Weighted clusters for the SU(3) Heisenberg model on the square-hexagon-dodecagon lattice, J = (0.5, 1, 1)

SU(3) spins, each with three colours, sit on the infinite square-hexagon-dodecagon lattice (4.6.12). Its 2D cell has twelve sites (A1 to A12), and A10(−1,1) is A10 shifted by (−1,1) cells. Each cell's 18 bonds form three symmetry classes:
class 1, J₁ = 0.5: A1–A4, A2–A3, A5–A6, A7–A9, A8–A11, A10–A12 (making dimers)
class 2, J₂ = 1: A1–A2, A3–A4, A5–A11, A6–A8, A7–A10, A9–A12 (making dimers)
class 3, J₃ = 1: A1–A5, A2–A10(−1,1), A3–A8(0,1), A4–A9, A6–A7, A11–A12(−1,0) (making dimers)
H = Σ J Pᵢⱼ counts each bond once. Pᵢⱼ swaps two sites' colours. Bound the ground-state energy per site, e.

Bounds are rounded outwards (lower ones down, upper ones up). Unless stated otherwise, gaps and percentages come from the printed numbers.

Let p₁, p₂, p₃ be the means of ⟨P⟩ over each class. Then e = 0.25 p₁ + 0.5 p₂ + 0.5 p₃. The contents of Young diagrams with at most three rows show p₂ ≥ −1 on a bond, p₃ ≥ −1 on a bond and p₁ + p₂ + p₃ ≥ −2 on a three-arm star (A1, A2, A4, A5). Multiplying by 0.25, 0.25 and 0.25 and summing gives e ≥ −1.0000.

Any state bounds e from above. These repeat a unit along the given cell vectors, perhaps with commuting or disjoint gates on top, so that interval arithmetic can evaluate them on the infinite lattice.
optimized unit | repeated by | e ≤
twelve unentangled spins | (1,0) (0,1) | 10⁻⁶
two 6-site clusters | (1,0) (0,1) | −0.5480
two 6-site clusters joined by three 3-site gates | (1,0) (0,1) | −0.6031

For Anderson's cluster bound, spread one cell's total couplings, 3 for p₁, 6 for p₂ and 6 for p₃, over the matching terms in a cluster, to make an operator W. Averaged over its symmetry copies, ⟨W⟩ = 12e in the ground state, so e ≥ λ/12 for its lowest eigenvalue λ. The weights can be tuned, and other terms added with weights that cancel over equivalent places, since neither changes that average. These are five of 38 clusters tried with tuned weights, each the best trade-off of bound and simplicity in its size range, except III, picked as a weaker contrast:
I, a class-2 bond with its four neighbours: A1, A2, A3, A4, A5, A10(−1,1)
II, A1 with its three neighbours and four further sites: A1, A4, A5, A2, A3, A6, A10(−1,1), A11
III, a square with its four neighbours: A1, A2, A3, A4, A5, A9, A8(0,1), A10(−1,1)
IV, A1 with its three neighbours and five further sites: A1, A4, A5, A2, A3, A6, A10(−1,1), A11, A8
V, A1 with its three neighbours and seven further sites: A1, A4, A5, A2, A3, A9, A6, A10(−1,1), A11, A8, A8(0,1)

The table has certified lower bounds on e, with the number of free weights in brackets. The gap is from a row's best bound to the best trial state's energy, relative to 1.0198, that state's depth below the infinite-temperature energy 5/12.
cluster | sites | bonds by class | equal weights | tuned weights | added pair terms | added three-site terms | gap | seconds
I | 6 | 2+2+2 | −0.8431 | −0.8091 (1) | none free | −0.8091 (2) | 20% | 0.2
II | 8 | 3+3+2 | −0.8297 | −0.7594 (5) | −0.7392 (13) | −0.7362 (34) | 13% | 1
III | 8 | 2+2+4 | −0.7641 | none free | none free | none free | 16% | 0.1
IV | 9 | 4+4+2 | −0.8473 | −0.7474 (7) | −0.7352 (19) | −0.7313 (58) | 13% | 4
V | 11 | 4+4+4 | −0.7925 | −0.7378 (9) | −0.7275 (34) | not run | 12% | 14
On V, tuned weights close 29% of the gap from −0.7925 and added pair terms 5.4%.

Number the sites of V from 1 to 11. Each row's terms share its weight evenly.
for | terms | equal weight | mean in a ground state of that W | tuned weight
p₁ | 1–2 | 0.75 | 0.018 | 1.22
p₁ | 3–7 | 0.75 | 0.143 | 0.66
p₁ | 4–5 | 0.75 | 0.051 | 0.88
p₁ | 9–10 | 0.75 | −0.136 | 0.24
p₂ | 1–4 | 1.5 | −0.673 | 3.35
p₂ | 2–5 | 1.5 | −0.638 | 0.89
p₂ | 3–9 | 1.5 | −0.886 | 1.62
p₂ | 7–10 | 1.5 | −0.986 | 0.14
p₃ | 1–3 | 1.5 | −0.565 | 3.47
p₃ | 2–6 | 1.5 | −0.855 | 0.55
p₃ | 4–8 | 1.5 | −0.933 | 1.43
p₃ | 5–11 | 1.5 | −0.842 | 0.55
Equal weights let p₃ be −0.933 on 4–8 but −0.565 on the equivalent 1–3. Tuning gives these two terms the weights 1.4 and 3.5, and both means become −0.748 in a mixture of the tuned W's lowest states. For the Young diagrams [4,4,3], [5,3,3], [5,4,2], [6,3,2], [5,5,1], W's lowest levels are −8.8539, −8.8522, −8.7952, −8.4419, −8.1811, and no other sector goes below the least of them. With these rounded weights, interval Cholesky factorization proves W ≥ −8.8539, so e ≥ −0.7379. The table's −0.7378 comes from a separate certificate, with the weights tuned to seven decimals.

That optimum still tells apart operators that the lattice makes equivalent. Added terms equalize the sets (a), (b) and (c) in turn, each the best of up to four tried, using twelve of the 25 further free weights.
set | added terms | mean just before its turn | weight
(a) | P on 1–8 | −0.058 | 0.05
(a) | P on 1–9 | −0.025 | 0.17
(a) | P on 2–11 | −0.172 | −0.12
(a) | P on 3–4 | −0.070 | 0.34
(a) | P on 5–6 | −0.169 | −0.44
(b) | P on 1–5 | 0.521 | 0.06
(b) | P on 2–4 | 0.493 | 0.05
(b) | P on 3–10 | 0.234 | −0.08
(b) | P on 7–9 | 0.320 | −0.03
(c) | P on 1–6 | 0.328 | 0.03
(c) | P on 1–7 | 0.346 | 0.1
(c) | P on 2–3 | 0.325 | 0.12
(c) | P on 4–11 | 0.287 | −0.04
(c) | P on 5–8 | 0.221 | −0.19
(c) | P on 6–7 | 0.153 | −0.02
The twelve earlier weights are now 1.44, 0.5, 0.91, 0.15, 3.02, 1.49, 1.42, 0.07, 2.78, 1.06, 1.75, 0.41. With this rounding, W ≥ −8.7700, so e ≥ −0.7309, a gain of 0.007. With unrounded weights, the three steps bring 50%, 34% and 16% of the gain. The table's −0.7275 comes from a separate certificate, with all 34 free weights tuned to seven decimals.

The best lower bound is the table's entry for V with added pair terms, whose certificate isn't printed. So −0.7275 ≤ e ≤ −0.6031, which is 0.6031 to 0.7275 below the unentangled state's 0.
uncertified mean | optimum of cluster V | best trial state | difference × coefficient in e
p₁ | −0.0152 | 0.2340 | 0.0623
p₂ | −0.7027 | −0.6215 | 0.0406
p₃ | −0.7446 | −0.7018 | 0.0214
The last column adds up to 0.1243, which differs from cluster V's gap of 0.1244 owing to rounding.

Retuning cluster IV, without added terms, at other values of J₃ gives these bounds, beside its uncertified means:
J₃ | e ≥ | p₁ | p₂ | p₃
0.25 | −0.5098 | −0.03 | −0.92 | −0.34
0.5 | −0.5721 | −0.06 | −0.81 | −0.60
0.75 | −0.6540 | −0.05 | −0.76 | −0.70
1.25 | −0.8475 | −0.13 | −0.60 | −0.82
1.5 | −0.9520 | −0.15 | −0.55 | −0.85
2 | −1.1705 | −0.19 | −0.46 | −0.89
Used as a trial state at another J₃, the original ground state has energy e + (0.5 p₃)(J₃ − 1), which can't be below that row's bound. Since e ≤ −0.6031, J₃ = 0.25 gives p₃ ≤ (−0.5098 + 0.6031)/(−0.375) ≤ −0.248.